A one-dimensional cluster A₂BC with contact forces

The real line holds two bosons A of mass 2, one particle B of mass 4 and one particle C of mass 3. H = Σpᵢ²/2mᵢ + Σgᵢⱼδ(xᵢ − xⱼ) over six pairs (ħ = 1), where g(AA) = −1, g(AB) = −2, g(AC) = 0 and g(BC) = −2. Is A₂BC stable, and where is the bottom E of its spectrum?

Decimal bounds, including those on the margin of stability, are rounded outwards (lower ones down, upper ones up). Percentages come from the printed bounds.

A pair of reduced mass μ has the cusp exp(−κ|x|), with κ = −μg: κ(AA) = 1 × 1 = 1, κ(AB) = 2 × 4/3 = 8/3, κ(AC) = 0 × 6/5 = 0 and κ(BC) = 2 × 12/7 = 24/7. So A₂ is bound at −½ × 1 × 1 = −1/2, AB is bound at −½ × 8/3 × 2 = −8/3 and BC is bound at −½ × 24/7 × 2 = −24/7.

Hall–Post: the internal kinetic energy is the sum of the pairs' relative ones with weights (mᵢ + mⱼ)/11, and each weight divides that pair's energy. That gives E ≥ −(1/2)/(4/11) − 2 × (8/3)/(6/11) − (24/7)/(7/11) = −58355/3528 ≥ −16.5406.

Barta: E is at least the least Hψ/ψ of any positive ψ. The product ψ of the six cusps cancels every δ, and decays in each gap at the rate a = Σκ of the pairs spanning it. With vᵢ = −∂ᵢ ln ψ/mᵢ, the six orderings up to reflection have
ordering | a | v | Hψ/ψ = −Σ½mv² | probability, rounded to sum to 1
AABC | 11/3, 16/3, 24/7 | −11/6, −5/6, 10/21, 8/7 | −121/36 − 25/36 − 200/441 − 96/49 = −815/126 | 0.2895
AACB | 11/3, 16/3, 184/21 | −11/6, −5/6, −8/7, 46/21 | −121/36 − 25/36 − 96/49 − 4232/441 = −281/18 | 0.1133
ABAC | 11/3, 149/21, 24/7 | −11/6, −6/7, 11/6, 8/7 | −121/36 − 72/49 − 121/36 − 96/49 = −1279/126 | 0.2176
ABCA | 11/3, 149/21, 11/3 | −11/6, −6/7, 8/7, 11/6 | −121/36 − 72/49 − 96/49 − 121/36 = −1279/126 | 0.2035
ACAB | 11/3, 149/21, 184/21 | −11/6, −8/7, −5/6, 46/21 | −121/36 − 96/49 − 25/36 − 4232/441 = −281/18 | 0.0851
BAAC | 184/21, 149/21, 24/7 | −46/21, 5/6, 11/6, 8/7 | −4232/441 − 25/36 − 121/36 − 96/49 = −281/18 | 0.0910
The least value, in AACB, ACAB and BAAC, proves E ≥ −281/18 ≥ −15.6112. The probabilities go as 1/Πa, and averaging with their unrounded values gives E ≤ −2837/266 ≤ −10.6654.

The v need not be a gradient. Squaring ∂ᵢ + mᵢvᵢ proves E ≥ −max Σ½mv² whenever the separation speeds of two neighbours, before and after their exchange, add up to at least −2g: 2 for AA, 4 for AB, 0 for AC and 4 for BC. The optimum rounds to this, with v reversed and negated in mirror images.
ordering | v | Σ½mv²
AABC | −2.2, −1.2, 0.41, 1.73 | 11.10555
AACB | −1.68, −0.68, −0.85, 1.83 | 11.06635
ABAC | −2.24, −0.66, 1.73, 1.22 | 11.1143
ABCA | −2.13, −0.75, 1.25, 1.76 | 11.10325
ACAB | −1.53, −0.94, −0.77, 1.85 | 11.1042
BAAC | −1.83, 0.59, 1.59, 1 | 11.074
In AABC, for instance, AA has 2 × 1 = 2, AB has 1.61 + 2.39 = 4 with ABAC and BC has 1.32 + 2.68 = 4 with AACB. Hence E ≥ −11.1143.

For an upper bound, let the rate in a gap depend freely on the two groups that it separates: a = 3.9 for A–ABC, 8.1 for B–A₂C, 4 for C–A₂B, 5.9 for A₂–BC and 7.1 for AB–AC.
ordering | probability, rounded to sum to 1 | v | Σ½mv² | contacts Σga
AABC | 0.2508 | −1.95, −1, 0.475, 4/3 | 7.920 | −3.9 − 11.8 − 8 = −23.7
AACB | 0.1239 | −1.95, −1, −11/15, 2.025 | 13.81 | −3.9 − 16.2 = −20.1
ABAC | 0.2084 | −1.95, −0.8, 1.55, 4/3 | 10.15 | −7.8 − 14.2 = −22
ABCA | 0.2137 | −1.95, −0.8, 16/15, 1.95 | 10.59 | −7.8 − 14.2 = −22
ACAB | 0.1029 | −1.95, −16/15, −0.5, 2.025 | 13.96 | −16.2
BAAC | 0.1003 | −2.025, 0.5, 1.55, 4/3 | 13.52 | −16.2 − 7.1 = −23.3
The unrounded entries give E ≤ −10.8553, and sums of 3, 8 and 24 such functions, with identical particles told apart and then symmetrized, give −10.8929, −10.9341 and −10.9472 (1.3 s).

Against E ≤ −10.9472, relative gaps are 51% for Hall–Post, 43% for Barta and 1.4% for the unrounded v, whose bound is −11.0971 (20 ms). Uncertified, the optimum's multipliers (and the trial state) give probability 0.208 (0.233) to AABC, 0.207 (0.214) to ABCA and 0.199 (0.201) to ABAC, the trial state's three likeliest orderings, while ⟨δ⟩ is 2.16 (2.19) for AA, 3.18 (3.14) for AB, 1.79 (1.91) for AC and 3.65 (3.57) for BC.

The same bound on the fragments gives thresholds of at least −7.2438 for C + A₂B, at least −6.3266 for A + ABC, −55/14 for A₂ + BC, −8/3 for AB + AC and at least −0.5001 for B + A₂C. So A₂BC is stable, by at least 3.7034, or about 34% of |E|.